Moment hierarchy for the spin-1/2 Heisenberg model on a six-coordinated tetragonal net, J = (1, 1)

Spins 1/2 sit on an infinite six-coordinated tetragonal net. Its 3D cell has four sites (A1 to A4), and A3(0,0,−1) is A3 shifted by (0,0,−1) cells. Each cell's twelve bonds form two symmetry classes:
class 1, J₁ = 1: A1–A3(0,0,−1), A1–A3(0,0,2), A2–A4(1,0,1), A2–A4(1,0,−2) (making chains)
class 2, J₂ = 1: A1–A2, A1–A2(−1,0,0), A1–A4, A1–A4(0,−1,0), A2–A3, A2–A3(0,1,0), A3–A4(0,−1,−1), A3–A4(1,−1,−1) (making a connected net)
H = Σ J Sᵢ·Sⱼ counts each bond once, with ħ = 1. Bound the ground-state energy per site, e.

Bounds and proved ranges are rounded outwards (lower ends down, upper ends up), and a tiny safety margin can shift even round values. Gaps and percentages come from the printed numbers.

Let c₁, c₂ be the means of ⟨S·S⟩ over each class. Then e = c₁ + 2c₂. Squares give a first bound. Their four-spin terms cancel by S×S = iS, and an unbonded pair is given its extreme S·S.
Let S be A1's spin, and L₁ the sum over A3(0,0,−1), A3(0,0,2) and L₂ the sum over A2, A2(−1,0,0), A4, A4(0,−1,0). For U = −4S − 0.5 L₁ − 0.5 L₂ + iS×(L₁ + L₂) and V = 2 + S·(L₁ + L₂),
  0 ≤ U†·U + V² = 16 + 14S·L₁ + 14S·L₂ + L₁² + 2L₁·L₂ + L₂².
On average S·L₁ = 2c₁, S·L₂ = 4c₂, L₁² ≤ 2, L₁·L₂ ≤ 2 and L₂² ≤ 6, so 28c₁ + 56c₂ ≥ −28.
Multiplying by 1/28 gives e ≥ −1.0000.

Any state bounds e from above. These repeat a unit along the given cell vectors, perhaps with commuting or disjoint gates on top, so that interval arithmetic can evaluate them on the infinite lattice.
optimized unit | repeated by | e ≤
twelve unentangled spins | (1,0,0) (0,1,0) (0,0,3) | −0.6830
twelve spins with 36 commuting gates exp(−iθSᶻSᶻ), one a bond, in local axes | (1,0,0) (0,1,0) (0,0,3) | −0.8171
one 16-site and one 8-site cluster | (1,1,0) (1,−1,0) (0,0,3) | −0.7416
one 16-site and one 8-site cluster joined by six 4-site gates | (1,1,0) (1,−1,0) (0,0,3) | −0.7778

The matrix ⟨P†Q⟩ over any list of operators is positive semidefinite in every state. A ground state averaged over symmetries keeps its energy, so entries can be equated under translations and 8 point operations, and many vanish or coincide by spin symmetries and time reversal. Optimizing over the remaining entries, or moments, is a semidefinite program, whose dual certificate is verified in interval arithmetic. The list is centred on A1, with 1 included, and reach is the sum of an operator's sites' distances from the centre, in bonds. For example, with A1, A3(0,0,−1), A2 as sites 0 to 2, the matrix's real part, summed over components, includes
P \ Q | S₀ | S₁ | S₂ | iS₀×S₁ | iS₀×S₂
S₀ | 3/4 | c₁ | c₂ | −c₁ | −c₂
S₁ | c₁ | 3/4 | ⟨S₁·S₂⟩ | c₁ | 0
S₂ | c₂ | ⟨S₁·S₂⟩ | 3/4 | 0 | c₂
iS₀×S₁ | −c₁ | c₁ | 0 | 3/8 − (1/2)c₁ | (1/2)⟨S₁·S₂⟩
iS₀×S₂ | −c₂ | 0 | c₂ | (1/2)⟨S₁·S₂⟩ | 3/8 − (1/2)c₂

rung | operators added (how many) | moments | e ≥ | relative gap to −0.8171 | uncertified c₁, c₂ | seconds
1 | Sᵢ to reach 1 (7) | 11 | −2.2501 | 175% | −0.75, −0.75 | <0.1
2 | Sᵢ to reach 2 (37) | 86 | −2.0590 | 152% | −0.74, −0.66 | <0.1
3 | Sᵢ·Sⱼ on bonds to reach 1 (6) | 86 | −1.3377 | 64% | −0.49, −0.42 | <0.1
4 | Sᵢ×Sⱼ on bonds to reach 1 (6) | 86 | −0.9551 | 17% | −0.34, −0.31 | <0.1
5 | rank-2 SᵢSⱼ on bonds to reach 1 (6) | 86 | −0.9551 | 17% | −0.34, −0.31 | <0.1
6 | products of spins two steps apart to reach 2 (135) | 713 | −0.9152 | 12% | −0.32, −0.30 | 0.4
7 | three-spin products to reach 2 (60) | 713 | −0.9151 | 12% | −0.32, −0.30 | 0.8
8 | Sᵢ to reach 3 (125); Sᵢ·Sⱼ on bonds to reach 3 (36); Sᵢ×Sⱼ on bonds to reach 3 (36); rank-2 SᵢSⱼ on bonds to reach 3 (36) | 3856 | −0.8744 | 7.0% | −0.31, −0.28 | 18
Rank 2 is the symmetric traceless part of the tensor product, and pairs two steps apart get all three products. Three-spin products live on connected triples, as Sᵢ(Sⱼ·Sₖ) and Sᵢ·(Sⱼ×Sₖ). The levels of a three-arm star require 2c₁ + c₂ ≥ −1.25, but rungs 1, 2 and 3 have −2.25, −2.14 and −1.40. Rung 4 has −0.99.

Starting from rung 7's −0.9151, each group of operators is either dropped or extended by one shell, and the extensions' gains were used to choose rung 8:
operators | e ≥ if dropped | next reach (how many) | moments | e ≥ if extended
Sᵢ | −0.9154 | 3 (125) | 2884 | −0.8859
Sᵢ·Sⱼ on bonds | −0.9151 | 3 (36) | 1412 | −0.9151
Sᵢ×Sⱼ on bonds | −0.9152 | 3 (36) | 2066 | −0.8920
rank-2 SᵢSⱼ on bonds | −0.9151 | 3 (36) | 2675 | −0.9151
products of spins two steps apart | −0.9508 | not run | – | –
three-spin products | −0.9152 | 3 (180) | 2675 | −0.8935
Dropping products of spins two steps apart costs most, 0.0357 or 36% of that rung's gap. Of the extensions that were run, that of Sᵢ gains most, 0.0292 or 30% of that rung's gap. Adding Sᵢ·Sⱼ on bonds gained 0.7213 at first, but none of that is lost by dropping them now.

Rung 8 raises the −1.0000 worked out above to −0.8744, with a separate certificate that isn't printed. So −0.8744 ≤ e ≤ −0.8171, which is 0.1341 to 0.1914 below the unentangled state's −0.6830. Diagonalizing 20 sites with periods (1,1,−1) (1,0,2) (0,1,2) gives an uncertified −0.7091, which the upper bound rules out for the infinite lattice. Minimizing and maximizing a mean under rung 7 and e ≤ −0.8171 bounds it too.
symmetry-averaged mean | rung 8, uncertified | best trial state | proved range
c₁ | −0.307 | −0.302 | −0.442 to −0.122
c₂ | −0.283 | −0.258 | −0.348 to −0.187
S·S on A1–A3 (2 steps) | 0.118 | not run | −0.082 to 0.211
S·S on A1–A2(0,0,−1) (2 steps) | 0.164 | not run | ≥ −0.039
S·S on A1–A1(0,0,1) (3 steps) | −0.084 | not run | ≥ −0.481
S·S on A1–A2(0,0,1) (3 steps) | −0.018 | not run | ≥ −0.301

At other values of the spin S, rung 7 and a state with commuting gates, its repeating unit and angles chosen afresh for each row, give these bounds, beside the rung's uncertified means, all divided by S²:
S | e/S² ≥ | e/S² ≤ | relative gap | c₁ | c₂ | S·S on A1–A3
1 | −3.1850 | −2.9919 | 6.5% | −1.13 | −1.03 | 0.54
3/2 | −3.0299 | −2.9033 | 4.4% | −1.08 | −0.98 | 0.54
2 | −2.9545 | −2.8597 | 3.3% | −1.05 | −0.95 | 0.54
5/2 | −2.9101 | −2.8338 | 2.7% | −1.04 | −0.94 | 0.54
3 | −2.8809 | −2.8166 | 2.3% | −1.03 | −0.93 | 0.54